Exactly solvable pieces for the spin-1 Heisenberg model on the pendant-spin trillium lattice, J = (1, 1)

Spins 1 sit on the infinite trillium lattice with one extra site hanging from every site. Its 3D cell has eight sites (A1 to A4, B1 to B4), and A2(0,0,−1) is A2 shifted by (0,0,−1) cells. Each cell's 16 bonds form two symmetry classes:
class 1, J₁ = 1: A1–A2, A1–A2(0,0,−1), A1–A3, A1–A3(0,1,0), A1–A4, A1–A4(1,0,0), A2–A3, A2–A3(1,0,0), A2–A4(1,0,1), A2–A4(1,−1,1), A3–A4(0,−1,0), A3–A4(0,−1,1) (making a connected net)
class 2, J₂ = 1: A1–B1, A2–B2, A3–B3, A4–B4 (to the pendant sites, making dimers)
H = Σ J Sᵢ·Sⱼ counts each bond once, with ħ = 1. Bound the ground-state energy per site, e.

Decimal bounds are rounded outwards (lower ones down, upper ones up). Gaps and percentages come from the printed numbers.

Let cₖ be the mean of ⟨S·S⟩ over class k. The classes have 3/2 and 1/2 bonds per site, so e = (3/2)c₁ + (1/2)c₂. An operator inequality on a small piece, averaged over its symmetry copies, constrains c₁ and c₂ in any state. Minimizing e under such constraints gives a lower bound. A piece's sites are numbered as listed, and a sum of spins shares its letter with its quantum number.

Single bonds allow −2 ≤ c₁, c₂ ≤ 1, so e ≥ −4, with the optimum c = (−2, −2).

Stars.
(a) On the four-arm star {A1, A2, A3, A4, B1}, K = S₂+S₃+S₄+S₅ and T = S₁+K give S₁·K = (1/2)T(T+1) − (1/2)K(K+1) − 1, with minimum −5 at (K, T) = (4, 3) (next −4 at (3, 2), then −3 at (2, 1)). Its bonds 1–2, 1–3, 1–4 (class 1) and 1–5 (class 2) give 3c₁ + c₂ ≥ −5, which the last optimum's −8 violates.
By (a), e = (1/2)(3c₁ + c₂) ≥ −5/2, now at c = (−1, −2).

Simplices.
(b) On the triangle {A1, A2, A3}, T = S₁+S₂+S₃ gives S₁·S₂ + S₁·S₃ + S₂·S₃ = (1/2)T(T+1) − 3, with minimum −3 at T = 0 (next −2 at 1, then 0 at 2). Its three bonds of class 1 give 3c₁ ≥ −3, which the last optimum's −3 just meets.
They gain nothing, as c = (−1, −2) still satisfies the one inequality kept for these pieces.

Pieces with weighted inner bonds.
(c) On the tailed triangle {A1, B1, A2, A3}, K = S₃+S₄, L = S₂+K and T = S₁+L give 2S₁·L + S₃·S₄ = T(T+1) − L(L+1) + (1/2)K(K+1) − 4, with minimum −7 at (K, L, T) = (1, 2, 1) and (2, 3, 2) (next −6 at (0, 1, 0)). Its bonds 1–3, 1–4, 3–4 (class 1) and 1–2 (class 2), counted with their weights, give 5c₁ + 2c₂ ≥ −7, which the last optimum's −9 violates.
(d) On the 8-site piece {A1, B1, A2, A3, A4, A3(0,1,0), A2(0,0,−1), A4(1,0,0)}, K = S₃+S₄, L = S₅+S₆, M = S₇+S₈, N = S₂+K+L+M and T = S₁+N give 2S₁·N + S₇·S₈ + S₅·S₆ + S₃·S₄ = T(T+1) − N(N+1) + (1/2)M(M+1) + (1/2)L(L+1) + (1/2)K(K+1) − 8, with minimum −13 at (K, L, M, N, T) = (1, 1, 1, 4, 3), (1, 1, 2, 5, 4), (1, 2, 2, 6, 5) and (2, 2, 2, 7, 6) (next −12), up to swapping like groups of sites. Its bonds 1–3, 1–4, 1–5, 1–6, 1–7, 1–8, 3–4, 5–6, 7–8 (class 1) and 1–2 (class 2), counted with their weights, give 15c₁ + 2c₂ ≥ −13, which the last optimum's −19 violates.
By (c) and (d), e = (9/40)(5c₁ + 2c₂) + (1/40)(15c₁ + 2c₂) ≥ −63/40 − 13/40 = −19/10, now at c = (−3/5, −2).

Trial states give upper bounds.
Point the spins in a plane, with A1 at 0°, A2 at 120°, A3 at 240°, A4 at 120°, B1 at 180°, B2 at 300°, B3 at 60°, B4 at 300°, and turn them by 0°, 0° and 240° per cell along the three axes. Then c₁ = cos 120° and c₂ = cos 180°, so e ≤ −5/4 = −1.25.
Put A3, A4, B1 and B2 down and A1, A2, B3 and B4 up in every cell. Then 8 of 12 and 4 of 4 bonds are antiparallel, so c = (−1/3, −1) and e ≤ −1.
On each antiparallel bond, with i up and j down, now apply exp(−2iθ SˣᵢSʸⱼ), and write s = sin θ, u = cos θ. These gates commute, and a partner of spin S shortens a site's mean spin by u^(2S). Summing 2S over a site's partners gives m = 10 (A1, A2, A3, A4) and 2 (B1, B2, B3, B4). With g = uᵐ⁻¹, a gated bond's ⟨S·S⟩ is multiplied by gᵢgⱼ + s(gᵢ + gⱼ), and any other's by u^(2S) for each partner that its ends don't share:
  c₁ = (1/3)u¹⁶ − (2/3)u¹⁸ − (4/3)su⁹
  c₂ = −u¹⁰ − su − su⁹
At s = 0.17, c ≈ (−0.44703, −1.18012) and e ≤ −1.2606.
Or isolate the bonds {A1, B1}, {A2, B2}, {A3, B3} and {A4, B4}, repeated in every cell. Rotation-averaged ground states make all other bonds vanish. So e ≤ (−4 × 2)/8 = −1.

Each row keeps the pieces above it, except in the last column. Gaps run from the exact fractions above to the −1.2606 of the gated state, relative to its magnitude.
pieces added | inequalities kept for these pieces (the strongest for each left side) | e ≥ | gap | e ≥ from these and single bonds
single bonds | 4 | −4.0000 | 217% | −4.0000
stars | 5 | −2.5000 | 98% | −2.5000
simplices | 1 | −2.5000 | 98% | −2.5000
pieces with weighted inner bonds | 14 | −1.9000 | 51% | −1.9000
The last column also rests on:
  for simplices, e = (1/2)c₂ + (1/2)(3c₁) ≥ −1 − 3/2 = −5/2
Of the inequalities kept in all rows together, 16 aren't printed above, as no bound in the table needs them.

So −1.9000 ≤ e ≤ −1.2606. The gated state leaves slack 2.4046 in (c) and 3.9343 in (d). Multiplied by 9/40 and 1/40, that is 85% and 15% of the gap of 0.6394. With e ≤ −1.2606, the inequalities above force −0.885 ≤ c₁ ≤ −0.173; c₂ ≤ 0.132.

Varying J₂ alone also uses:
  15c₁ ≥ −11, from weights 2 (1–2, 1–3, 1–4, 1–5, 1–6, 1–7) and 1 (2–3, 4–5, 6–7) on the three-triangle windmill {A1, A2, A3, A4, A3(0,1,0), A2(0,0,−1), A4(1,0,0)}
The bound is then a broken line:
J₂ | optimal c | e ≥
0 to 2/5 | (−11/15, −1) | −11/10 − (1/2)J₂
2/5 to 2 | (−3/5, −2) | −9/10 − J₂